TM gap above band 1 of a hexagonal photonic crystal of round rods, with plane group p3

Light in the plane of an infinite crystal obeys −∇²E = (2πν)² εE, for the field perpendicular to the plane, where ν is 1 over the vacuum wavelength. The cell is spanned by two unit vectors 120° apart. With centres in fractional coordinates, ε = 9 in discs of radius 0.11 centred at (0.15, 3/4), (1/4, 0.4) and (0.6, 0.85); and ε = 1 elsewhere. Bound max ν₁(k) and min ν₂(k) over the Brillouin zone.

Bounds, including that on |k|, are rounded outwards (lower ones down, upper ones up). So are the percentages that bound gap/midgap, which come from the printed bounds on ν.

Wave vectors are listed in the reciprocal basis, so exp(2πi G·r) is periodic for integers G = (h, j), and |G|² = (4/3)[h² + hj + j²]. The discs fill f = 3×π×0.11²/(√3/2) ≈ 0.13168 of the cell. So ε has mean 2.053 and Fourier coefficients 8 × f F S, where F = 2J₁(x)/x at x = 2π|G| × radius, and S is the mean of exp(−2πi G·r) over the centres. These are the first few, with each entry calculated from unrounded values:

G | G² | x | F | S | coefficient
(1, 0) | 4/3 | 0.80 | 0.922 | −0.074 − 0.407i | −0.072 − 0.396i
(1, 1) | 4 | 1.38 | 0.779 | −0.243 + 0.363i | −0.200 + 0.298i
(2, 0) | 16/3 | 1.60 | 0.714 | −0.333 − 0.634i | −0.251 − 0.477i
(1, 2) | 28/3 | 2.11 | 0.537 | 0.018 − 0.150i | 0.010 − 0.085i
(2, 1) | 28/3 | 2.11 | 0.537 | 0.904 − 0.010i | 0.511 − 0.006i
(3, 0) | 12 | 2.39 | 0.436 | −0.214 + 0.547i | −0.098 + 0.251i
(2, 2) | 16 | 2.76 | 0.305 | 0.270 + 0.196i | 0.087 + 0.063i

Write [g] for a function's matrix in the kept plane waves. Ritz's method, with [ε], gives upper bounds. By Cauchy–Schwarz, multiplication by a positive g is at least the operator that is [1/g]⁻¹ on those waves and 0 on the rest. Apply that to g = c − ε, with a constant c > 9. The omitted waves then decouple and see ε = c. So replacing [ε] by c − [1/g]⁻¹ gives lower bounds, so long as each omitted wave has |k + G|² ≥ cν².

For example, at k = (1/2, 0) keep the two waves with |k + G|² = 1/3, the next having 1. The better standing wave puts 0.1317 + 0.0503 of its square in the discs, so its Ritz value is ν² ≈ (1/3)/(0.1820×9 + 0.8180×1), and ν₁ ≤ 0.369. For ν = 0.279, c ≈ 12.85, and the replacement's larger eigenvalue is c − 1/(0.1820×0.25974 + 0.8180×0.084388) ≈ 4.252, at most |k|²/ν² ≈ 4.282. So ν₁ ≥ 0.279 there.

Symmetry and time reversal leave 1/6 of the zone, a triangle with corners Γ = (0, 0), K′ = (2/3, −1/3) and K = (1/3, 1/3). There |k| ≤ 0.6667, so c = (least omitted |G| − 0.6667)²/0.61², rounded down, serves up to ν = 0.61. Where a coarse search puts the edges:

waves | next G² | c | ν₁ at K′ | ν₂ at M = (1/2, 0) | time
13 | 16/3 | 7.25 | ≤ 0.391, no lower bound | ≤ 0.427, no lower bound | 6 ms
43 | 52/3 | 32.8 | [0.3740, 0.3814] | [0.4104, 0.4177] | 18 ms
121 | 48 | 105 | [0.3793, 0.3808] | [0.4155, 0.4168] | 0.1 s
349 | 388/3 | 308 | [0.38031, 0.38059] | [0.41637, 0.41661] | 1.6 s

With 349 waves, the symmetry points and corners have:

k | vacuum ν² | ν₁ | ν₂
Γ | 0, 4/3 (×6) | [0.000, 0.001] | [0.572, 0.573]
M = (1/2, 0) | 1/3 (×2) | [0.350, 0.351] | [0.416, 0.417]
K′ | 4/9 (×3) | [0.380, 0.381] | [0.444, 0.445]

The quadratic form is convex in k. So on a triangle, the top Ritz value in the centre's lowest state is greatest at a corner, and bounds ν₁ from above. Five triangles give ν₁ ≤ 0.4246:

corners | its ν there
Γ, (1/3, −1/6), (1/6, 1/6) | 0.0161, 0.2300, 0.2300
(1/6, 1/6), (1/3, −1/6), (1/3, 1/12) | 0.2278, 0.2279, 0.2977
(1/6, 1/6), (1/3, 1/12), (1/4, 1/4) | 0.2304, 0.2951, 0.3313
(1/4, 1/4), (1/3, 1/12), K | 0.3297, 0.3025, 0.4128
(1/3, −1/6), K′, K | 0.2464, 0.4231, 0.4246

For ν₂, take the lower-bound form, replace it by its tangent in k at the centre, and add a large penalty, of rank one, on its own lowest state there. The least eigenvalue is then at most ν₂², and concave in k, so it's least at a corner. Five triangles give ν₂ ≥ 0.3829:

corners | its ν there
Γ, (1/3, −1/6), (1/6, 1/6) | 0.5655, 0.5036, 0.5036
(1/6, 1/6), (1/3, −1/6), (1/3, 1/12) | 0.5080, 0.5028, 0.4615
(1/6, 1/6), (1/3, 1/12), K | 0.5061, 0.4619, 0.4077
(1/3, −1/6), (1/2, 0), K | 0.4846, 0.3955, 0.3872
(1/3, −1/6), K′, (1/2, 0) | 0.4979, 0.4121, 0.3829

Now bisect the worst cell repeatedly, each half keeping its parent's bound if that is better.

triangles | max ν₁ ≤ | min ν₂ ≥ | gap/midgap ≥ | time
1 + 1 | 0.4408 | 0.3508 | not proved | 0.5 s
5 + 5 | 0.4246 | 0.3829 | not proved | 2.7 s
20 + 20 | 0.3844 | 0.4088 | 6.1% | 10 s
80 + 80 | 0.3806 | 0.4163 | 8.9% | 45 s

So 0.3806 < ν < 0.4163 has no TM mode. Conversely ν₁ ≥ 0.38031 at K′ and ν₂ ≤ 0.41661 at M = (1/2, 0), which encloses both edges and limits the ratio to 9.2%. Before rounding, the cutoff's uncertainty in those two levels makes up nearly all of the enclosures' combined width. The Ritz states of ν₁ at K and ν₂ at M = (1/2, 0) hold 79% and 63% of their electric energy where ε = 9.

TE modes fill this gap: band 1 runs from 0 at Γ to above 0.564 at K′.

With 151 waves and other sizes:

radius | max ν₁ | min ν₂
0.095 | [0.412, 0.415] | [0.443, 0.446]
0.105 | [0.389, 0.392] | [0.424, 0.427]
0.115 | [0.369, 0.371] | [0.406, 0.408]
0.125 | [0.350, 0.352] | [0.389, 0.391]

Raising ε anywhere lowers every frequency, so 0.392 < ν < 0.406 stays free of TM modes even if each radius errs independently by up to 0.005.